An acceptor in a spherical valence band under uniaxial strain

The Luttinger parameters are γ₁ = 1 and γ₂ = γ₃ = 0.4. With spin-3/2 matrices J, in effective atomic units, H = p² − 0.4(p·J)² + J_z² − 1/r. Enclose E, the lowest level with F_z = L_z + J_z = 1/2 and odd parity, in the 3D continuum.

Bounds are rounded outwards (lower ones down, upper ones up). Gaps and percentages come from the printed numbers.

The bands' inverse masses are 0.2 and 1.8. At p = 0 the states J_z = 3/2, 1/2, −1/2, −3/2 have energies 2.25, 0.25, 0.25 and 2.25, so the lowest edge is E₀ = 0.25. The kinetic energy is ½p·Gp for a 12×12 matrix G, whose symmetric choice has eigenvalues −0.6 (×4), 1.4 (×6) and 3 (×2). The momenta commute, so 0.8iε_abc J_c can be added to G_ab for free, which makes them 0.2 (×10) and 5 (×2).

The kinetic energy is at least 0.1p², and the sector's lowest Coulomb level has n = 2, so E ≥ −1/(2·0.2·2²) + 0.25 ≥ −0.3750. From above, the trial function r e^(−λr) with nℓ, m, spin = 2p, 1, −1/2 has ⟨H⟩ = 0.42λ² − 0.5λ + 0.25, and λ = 0.6 gives E ≤ 0.1012.

To prove E ≥ ε, show that H − ε has no negative eigenvalue. For a share t of the kinetic energy, write H − ε = [t(p² + λ²)/2 − 1/r] + W. The bracket is diagonal in the Sturmians, which are Coulomb functions with the common exponent λ and ⟨1/r⟩ = 1. Its entries are tλn − 1, with n = radial nodes + ℓ + 1, so only the first few are negative. W is a sum of squares ‖Xψ‖². Projecting each Xψ on a few Sturmians can only lower it, and leaves a finite matrix (Bazley–Fox).

Now every square is projected on n ≤ N + 1 and ℓ ≤ max ℓ + 1. The upper bound is Rayleigh–Ritz's on n ≤ N, with its own λ, and both are checked in interval arithmetic.
N | max ℓ | functions | λ | t | lower | upper | gap/binding | seconds, given λ
2 | 1 | 3 | 2 | 0.19 | −0.14 | 0.096 | 1.1 | 0.2
3 | 2 | 6 | 1.7 | 0.19 | −0.033 | 0.090 | 0.57 | 0.1
4 | 3 | 13 | 1.5 | 0.198 | 0.013 | 0.052 | 0.18 | 0.2
6 | 5 | 31 | 1.5 | 0.19 | 0.0317 | 0.0371 | 0.025 | 0.2
8 | 6 | 53 | 1.5 | 0.19 | 0.03329 | 0.0348 | 0.0070 | 0.2
11 | 7 | 102 | 1.5 | 0.19 | 0.033582 | 0.03377 | 8.7e-4 | 0.2
15 | 8 | 162 | 1.5 | 0.19 | 0.033637 | 0.033672 | 1.6e-4 | 0.3
21 | 9 | 300 | 1.5 | 0.19 | 0.0336500 | 0.0336544 | 2.0e-5 | 0.5
29 | 11 | 524 | 1.5 | 0.19 | 0.03365255 | 0.03365329 | 3.4e-6 | 1
The binding energy obeys 0.21634671 ≤ E₀ − E ≤ 0.21634745, and relative gaps use its lower end. The earlier lower bound falls short of the best upper one by 189% (heaviest mass).

At N = 21 and ε = 0.0336500, W = ½p·(G − 0.19)p + diag(2.0026, 0.0026, 0.0026, 2.0026).

Keeping only the lowest angular momenta, at N = 21 and the same λ, with t searched afresh:
max ℓ | its weight in ψ at N = 29 (uncertified) | lower | upper
1 | 0.9247 | −0.24 | 0.088
3 | 0.0716 | 0.0250 | 0.0376
5 | 0.0035 | 0.03338 | 0.03383
7 | 1.4e-4 | 0.033641 | 0.0336610

The best Ritz function's moments (uncertified), with the first trial's in brackets, are ⟨1/r⟩ ≈ 0.603 (0.300), ⟨r⟩ ≈ 2.38 (4.17), ⟨p²⟩ ≈ 1.72 (0.360), ⟨J_z⟩ ≈ −0.436 (−0.500) and ⟨J_z²⟩ ≈ 0.335 (0.250).

Varying the coefficient of J_z²:
coefficient of J_z² | E₀ | binding at least | at most
0 | 0 | 0.57116 | 0.57118
0.5 | 0.125 | 0.30496 | 0.30500
1 | 0.25 | 0.21634 | 0.21635
2 | 0.5 | 0.18147 | 0.18148
4 | 1 | 0.16992 | 0.16993

The sector's lowest level of H + gJ_z² is concave in g, and its slope is the mean ⟨J_z²⟩. So the chords between lower bounds at ±g and E ≤ 0.03365329 enclose that mean.
g | lower at g | lower at −g | mean ≥ | ≤
0.3 | 0.12678517 | −0.08040856 | 0.310 | 0.381
0.03 | 0.04360983 | 0.02349873 | 0.3318 | 0.3385
0.003 | 0.03465683 | 0.03264631 | 0.3345 | 0.3357